Bounds from concavity in the Hubbard model on a chain with triangles, hexagons and four sites per cell at n = 1

Spin-½ electrons move on an infinite one-dimensional lattice with sites A, B, C and D in each cell. Each cell's bonds, with the far end's cell offset in brackets, are of five types:
  α: A–B
  β: A–D, B–D
  γ: C–D
  δ: B–A(1)
  ζ: C–C(1)
Each site has three bonds.

  H = −Σ_bonds t T_ij + Σ_sites U d_i,

with T_ij = Σ_σ (c†_iσ c_jσ + h.c.), n_i = n_i↑ + n_i↓ and d_i = n_i↑ n_i↓. Here t = 1 and U = 3. There is n = 1 electron per site, and e is the ground-state energy per site. What do energy bounds at other values of U prove about w = ⟨∂H/∂U⟩ per site, in any ground state at U = 3?

Bounds on e and w are rounded outwards (lower ones down, upper ones up). Gaps come from the printed numbers.

Here w = 0.5⟨d_i on A and B⟩ + 0.25⟨d_i on C⟩ + 0.25⟨d_i on D⟩, averaged over equivalent terms. The ground state at U = 3 is a trial state at any other U, so e(U) ≤ e(3) + (U − 3)w. A lower bound at a larger U therefore limits w from below, and one at a smaller U from above.

Lower bounds come from Anderson's argument. In a symmetry-averaged state equivalent terms have equal means, so one cell of H − μ Σ n_i has the same mean as any cluster operator h with the same total coefficient for each type of term. That mean is at least the lowest level of h over all particle numbers, or the sum of these if several clusters share h. The equivalent sites are A ~ B. The coefficients are optimized on the sites A0 B0 C0 D0 A1 (I) and A0 B0 C0 D0 C1 (II), and then on A0 B0 C0 D0 A1 B1 C1 D1, there with T_ij and S_i·S_j allowed on further pairs (S_i the spin at i), in 5 s a point. Sites are named by position, so B1 is site B of cell 1. Upper bounds are from matrix-product states of bond dimension up to 56. The gap between the two is given relative to the energy that the upper bound gains over uncorrelated sites, filled at random so as to minimize just the on-site terms. These have energy 0.

At U = 3, with sites numbered from 1 as listed, the coefficients on five sites, at μ = 1.78, round to
  h on I = −0.75 T_12 − 0.29 T_14 − 0.95 T_24 − 0.06 T_34 − T_25 + 0.31 d_1 + 4.17 d_2 + 1.01 d_5 − 0.04 d_3 + 0.97 d_4 − 0.36 n_1 − 2.31 n_2 − 0.25 n_5 + 0.03 n_3 − 0.66 n_4.
  h on II = −0.25 T_12 − 0.76(T_14 + T_24)/2 − 0.94 T_34 − T_35 + 0.51(d_1 + d_2)/2 + 2.38 d_3 + 0.66 d_5 + 2.03 d_4 − 0.64(n_1 + n_2)/2 − 1.3 n_3 − 0.51 n_5 − 1.12 n_4.
With 0, 1, 2, … electrons the lowest levels are about 0.00, −3.25, −5.19, −5.55, −5.639, −5.642, −5.641, −5.55, −5.14, −3.52, −0.68 on I; 0.00, −2.51, −4.42, −5.28, −6.040, −6.040, −5.993, −5.81, −5.44, −3.82, −1.56 on II. The proved minima give e ≥ [−5.6417 − 6.0401 + 1.78 × 4]/4 ≥ −1.141.

At U = 6, the coefficients on five sites, at μ = 3.18, round to
  h on I = −0.86 T_12 − 0.41 T_14 − 1.07 T_24 − 0.13 T_34 − T_25 + 0.95 d_1 + 8.87 d_2 + 1.53 d_5 − 0.06 d_3 + 2.91 d_4 − 0.71 n_1 − 4.56 n_2 − 0.58 n_5 + 0.04 n_3 − 1.61 n_4.
  h on II = −0.14 T_12 − 0.52(T_14 + T_24)/2 − 0.87 T_34 − T_35 + 0.65(d_1 + d_2)/2 + 5.11 d_3 + 0.95 d_5 + 3.09 d_4 − 0.51(n_1 + n_2)/2 − 2.64 n_3 − 0.58 n_5 − 1.57 n_4.
The levels are about 0.00, −5.29, −7.83, −8.55, −8.899, −8.900, −8.897, −8.61, −7.59, −5.63, −0.64 on I; 0.00, −3.41, −5.46, −6.23, −6.78, −6.833, −6.76, −6.55, −6.00, −4.06, −0.80 on II. The proved minima give e ≥ [−8.8997 − 6.8335 + 3.18 × 4]/4 ≥ −0.754.

The table's other lower bounds, including all those on 8 sites, come from separate certificates that are not shown. Unless stated otherwise, what follows uses the better lower bound in each row.
U | lower bound, 5 sites | lower bound, 8 sites | upper bound | gap
0 | −1.761 | −1.642 | – | –
0.75 | −1.581 | −1.461 | – | –
1.5 | −1.419 | −1.298 | −1.175 | 10%
2.25 | −1.272 | −1.153 | – | –
3 | −1.141 | −1.025 | −0.892 | 15%
4.5 | −0.921 | −0.820 | – | –
6 | −0.754 | −0.670 | −0.532 | 26%
9 | −0.534 | −0.479 | – | –
12 | −0.406 | −0.369 | – | –

The chords from U = 3 are:
  to 0: w ≤ (−0.892 + 1.642)/3 ≤ 0.250
  to 0.75: w ≤ (−0.892 + 1.461)/2.25 ≤ 0.253
  to 1.5: w ≤ (−0.892 + 1.298)/1.5 ≤ 0.271
  to 2.25: w ≤ (−0.892 + 1.153)/0.75 ≤ 0.348
  to 4.5: w ≥ (−0.820 + 0.892)/1.5 ≥ 0.048
  to 6: w ≥ (−0.670 + 0.892)/3 ≥ 0.074
  to 9: w ≥ (−0.479 + 0.892)/6 ≥ 0.068
  to 12: w ≥ (−0.369 + 0.892)/9 ≥ 0.058
So 0.074 ≤ w ≤ 0.250, from U = 6 and 0. The trial state has 0.166 (uncertified). With five sites the range is 0.059 to 0.290. The short chord to 4.5 is not the best, and over so small a step the gap 0.133 amounts to 0.089 in w.

At U = 1.5 the best chords go to 4.5 and 0: w ≥ (−0.820 + 1.175)/3 ≥ 0.118 and w ≤ (−1.175 + 1.642)/1.5 ≤ 0.312, against 0.210 in the trial state.
At U = 6 the best chords go to 12 and 3: w ≥ (−0.369 + 0.532)/6 ≥ 0.027 and w ≤ (−0.532 + 1.025)/3 ≤ 0.165, against 0.079 in the trial state.
These two ranges overlap, so they do not prove that w changes at all. Concavity also fills in the table: e(3.75) is at least the average of −1.025 and −0.820, so at least −0.923, and at most −0.892 + 0.75 × (0.250) ≤ −0.704.